The head of the 2 ← 0 band of ³⁷Cl¹⁹F

For the ¹Σ⁺ state of ³⁷Cl¹⁹F, let ρ = r/(1.638 Å) > 0 be the scaled bond length and z = 1 − 1/ρ. At rotational quantum number J, in cm⁻¹,

H_J = 0.5007(−d²/dρ² + J(J + 1)/ρ²) + V, V = 295900z² − 334000z³ − 486000z⁴ − 1082000z⁵ + 11000000z⁶.

The constant B = 0.5007 belongs to the reduced mass 12.549 u. V was fitted to CCSD(T)/def2-TZVPP energies from 1.44 to 1.98 Å (rms error 5 cm⁻¹ about its unrounded minimum) and made to keep a single well outside that range; the rounded numbers define H_J.

Its eigenvalues are E(v, J), v = 0, 1, …. The R branch has lines R(J) = E(2, J + 1) − E(0, J). Find a J at which they stop rising and turn back, and prove it. All claims are about this model, not about experiment.

Bounds, including derived ones, are rounded outwards (lower ones down, upper ones up). Widths come from the rounded bounds, not all of which are printed.

An uncertified grid solution has rotational constants B₀ = 0.498598 and B₂ = 0.489982. With m = J + 1 the lines are then near 1506.08 + 0.98858m − 0.008616m², highest at J ≈ 56.4. The centrifugal term −4Dm³, with D = 0.5007²/295900 = 8.47×10⁻⁷, moves this to 54.55, and the grid's own lines peak at J = 54. A proof needs opposite signs for

R(54) − R(53) = E(2, 55) − E(2, 54) − E(0, 54) + E(0, 53),
R(55) − R(54) = E(2, 56) − E(2, 55) − E(0, 55) + E(0, 54).

Upper bounds alone decide neither. Sharp lower bounds up to v = 2 need a rough one on v = 3. Sturm's theorem gives V ≥ 207000z² on z < 1. This Kratzer potential has the exact levels 207000·(1 − g/n²), with g = 207000/0.5007 = 413421.210 and n = v + ½ + √(g + (J + ½)²). Hence E(3, 53) ≥ 3635.6 (n = 648.700326), E(3, 54) ≥ 3688 (n = 648.784015), E(3, 55) ≥ 3741.4 (n = 648.869243) and E(3, 56) ≥ 3795.8 (n = 648.956010).

At J = 55, the 3 functions ρ^(752.6 + k) exp(−743ρ), k = 0, 1, 2, have Ritz values θ = 1911.05, 2656.76, 3391.29, rounded up. The residuals (H − θᵢ)φᵢ of the Ritz vectors have the Gram matrix

G ≈ [217.8, −75.06, 18.65; −75.06, 867.5, −236.7; 18.65, −236.7, 2110].

The distances to 3741.4 are d = 1830, 1085, 350.1. Lehmann's lower bounds are the eigenvalues of the matrix form of Temple's formula,

θᵢδᵢⱼ − Gᵢⱼ/√(dᵢdⱼ) ≈ [1910.93, 0.05, −0.02; 0.05, 2655.96, 0.38; −0.02, 0.38, 3385.26],

namely E(0, 55) ≥ 1910.92, E(1, 55) ≥ 2655.95 and E(2, 55) ≥ 3385.25.

The table's first two rows take their upper bounds from ρ^752.6 to ρ^754.6, times exp(−743ρ), and each later row adds one power at either end. Widths of enclosures are relative to 2B = 1.0014, the spacing of lines near the band's origin. Bounds that are not printed are kept to 7 decimals. Lehmann's times leave out optimizing the Kratzer potential and the exponents.

lower bounds | width of E(0, 55) | width of E(2, 55) | R(54) − R(53) | R(55) − R(54) | time
Kratzer | 6210% | 27700% | [−340, 341] | [−340, 340] | 300 ms
Lehmann, 3 functions | 13% | 603% | [−7, 7] | [−7, 7] | 30 ms
Lehmann, 5 functions | 0.0074% | 585% | [−6, 6] | [−6, 6] | 30 ms
Lehmann, 7 functions | 7.0×10⁻⁵% | 0.99% | [−0.004, 0.017] | [−0.023, −0.002] | 40 ms
Lehmann, 9 functions | 1.0×10⁻⁵% | 0.076% | [0.0058, 0.0073] | [−0.0134, −0.0117] | 50 ms
Lehmann, 11 functions | 1.0×10⁻⁵% | 0.00091% | [0.006545, 0.006563] | [−0.012537, −0.012517] | 50 ms

Both signs are first decided with 9 functions. The last row gives

J | E(0, J) | E(2, J + 1) | R(J)
53 | [1803.3615242, 1803.3615243] | [3337.0038008, 3337.0038093] | [1533.6422765, 1533.6422851]
54 | [1856.6728117, 1856.6728118] | [3390.3216421, 3390.3216512] | [1533.6488303, 1533.6488395]
55 | [1910.9508506, 1910.9508507] | [3444.5871540, 3444.5871638] | [1533.6363033, 1533.6363132]

So the R branch of ³⁷Cl¹⁹F turns back at J = 54, about 27.6 cm⁻¹ above the band's origin. The rigid estimate 56.4 is 2 lines too late, and the corrected one, 54.55, is 1 line too late.

Gaps and ratios use the printed bounds unless stated. Intermediate decimals and uncertified values are each rounded from full precision.